Lower bounds from spin-reflection positivity for a C₁₂H₁₂ non-Kekulé diradical with one square in the Pariser–Parr–Pople model

The molecule is C₁₂H₁₂, with the SMILES [CH2]C(=C)C(=C)C1=C(C=C)C([CH2])=C1. Its 12 carbons, numbered in that order, have one π orbital each, and the 12 bonds are 1–2–3, 4–5, 6–7–8–9, 10–11, 2–4, 4–6, 6–12, 7–10 and 10–12. The Hamiltonian is H = −t Σ hᵢⱼ + U Σ nᵢ↑nᵢ↓ + Σ Vᵢⱼ(nᵢ − 1)(nⱼ − 1), where hᵢⱼ = Σσ (c†ᵢσ cⱼσ + h.c.) hops along a bond. Here t = 2.4 eV and U = 8 eV. The geometry is idealized as flat, with bonds of 1.4 Å, regular rings, radial bonds from the rings and 120° angles in the chains; 1–2–4–5, 2–4–6–7 and 6–7–8–9 are trans. The last sum has each pair of atoms once. At r Å apart, Vᵢⱼ is the screened form U/(2√(1 + 0.6117r²)) rounded to 0.01 eV, which at the shortest distances gives 2.70 eV at 1.40 Å, 2.17 eV at 1.98 Å and 1.87 eV at 2.42 Å.

E(M) is the lowest energy of this finite lattice model with 12 π electrons and Sᶻ = M, that is, with total spin at least M. We certify these energies and the spin gap.

Bounds are rounded outwards (lower ones down, upper ones up), unless marked ≈. Differences and percentages come from the printed numbers, and errors marked < are rounded up.

Atoms 1, 3, 4, 7, 9, 11 and 12 form one sublattice, against five in the other, and we start from half the difference, M = 1. Exchange particles and holes for the down spins, with a sign on one sublattice. A state becomes a 792×792 matrix W, indexed by the occupations a of seven up electrons and b of seven down holes. H acts as L(W) = TW + WT + D∘W, where T is the spinless hopping, ∘ multiplies entries, and D(a, b) = ½Σᵢⱼ Vᵢⱼ(aᵢ − bᵢ)(aⱼ − bⱼ) with Vᵢᵢ = 8 eV. Moving one electron from atom 1 to 2 costs D = 8 − 2.7 = 5.3 eV. The matrix V has no eigenvalue below 4.56 eV, so the cross term −a·Vb is minus a Gram matrix.

Replacing a Hermitian W by |W| can't raise that term and changes no other, so some lowest state has W₀ ⪰ 0 (Lieb). If W ≻ 0 and L(W) ⪰ eW, then E(1) tr(W₀W) = tr(W₀L(W)) ≥ e tr(W₀W). This matrix form of Barta's bound needs only 792×792 factorizations for 627,264 amplitudes. The Hückel levels are ±5.835, ±4.468, ±2.856, ±2.400, ±1.091 and 0 (twice) eV. W = 1 has L(W) = 2T, so the lowest seven give e ≈ 2×(−16.650) = −33.300 eV. The best determinant found gives −19.29095 eV and a converged Lanczos vector −21.10100 eV. Errors below are measured from the latter, as shares of the correlation energy between the two, 1.81005 eV.

The matrix exp(−βT) is a projected spin-density-wave state, and multiplying its entries by exp(−gD), a Jastrow factor, keeps it positive (β and g are in 1/eV). With tr W² = 1 and δ = 10⁻⁷ added to the diagonal, the largest e and the Rayleigh quotient bracket E(1) (a dash is below −100):

β | g = 0 | g = 0.02 | g = 0.05 | g = 0.07 | g = 0.1
0.2 | [−23.8, −17.2] | [−24.2, −16.6] | [−25.0, −15.4] | [−25.5, −14.5] | [−26.3, −13.2]
0.4 | [–, −19.3] | [−58, −19.6] | [−22.6, −19.5] | [−22.7, −19.2] | [−23.5, −18.3]
0.5 | [–, −19.2] | [−86, −19.8] | [−26.4, −20.12] | [−22.2, −20.0] | [−22.9, −19.3]
1 | [–, −18.4] | [–, −19.3] | [−52, −20.33] | [−37, −20.62] | [−29.2, −20.57]
2 | [–, −17.9] | [–, −18.9] | [−84, −20.10] | [−67, −20.51] | [−54, −20.62]
5 | [–, −17.8] | [–, −18.8] | [–, −20.0] | [–, −20.44] | [–, −20.57]

The best lower bound here, at β = 0.5 and g = 0.07, errs by 61%, and the best upper bound, at β = 1 and g = 0.07, by 27%. The latter state's own lower bound is worse than that of W = 1. Lanczos vectors grown from W = 1 needn't be positive, so δ is tuned for their lower bounds.

steps | least eigenvalue of W | δ | E(1) ≥ | error | E(1) ≤ | error
4 | −0.03 | 0.1 | −26.72 | 310% | −17.207 | 215%
8 | −0.01 | 0.1 | −23.48 | 131% | −20.342 | 42%
12 | −0.01 | 0.3 | −27.76 | 368% | −20.910 | 11%
16 | −0.02 | 0.3 | −28.89 | 430% | −21.074 | 1.5%
24 | −10⁻⁴ | 0.001 | −22.64 | 85% | −21.10071 | 0.016%
32 | −10⁻⁵ | 10⁻⁴ | −23.22 | 117% | −21.10100 | <0.0006%

After 107 Lanczos steps, W's eigenvalues begin 0.851, 0.259, 0.197, 0.188 and 0.178, and five of the 792 are below 10⁻⁷. With δ = 10⁻⁹ it proves −21.10102 ≤ E(1) ≤ −21.10100 eV, in 5.8 s. Other sectors go the same way.

M | size of W | free electrons | E(M) ≥ | E(M) ≤ | E(M) − E(M − 1)
0 | 924 | −33.300 | −21.1011 | −21.1010 | –
1 | 792 | −33.300 | −21.1011 | −21.1010 | [−0.0001, 0.0001]
2 | 495 | −31.118 | −19.7676 | −19.7675 | [1.3334, 1.3336]
3 | 220 | −26.318 | −16.8120 | −16.8119 | [2.9555, 2.9557]
4 | 66 | −20.606 | −13.3072 | −13.3071 | [3.5047, 3.5049]
5 | 12 | −11.670 | −7.4995 | −7.4994 | [5.8076, 5.8078]
6 | 1 | 0.000 | 0.0000 | 0.0000 | [7.4994, 7.4995]

So E(1) belongs to a triplet, no state lies more than 0.0001 eV below it, and the lowest state of higher spin is 1.3334 to 1.3336 eV above it, against 2.182 eV for free electrons.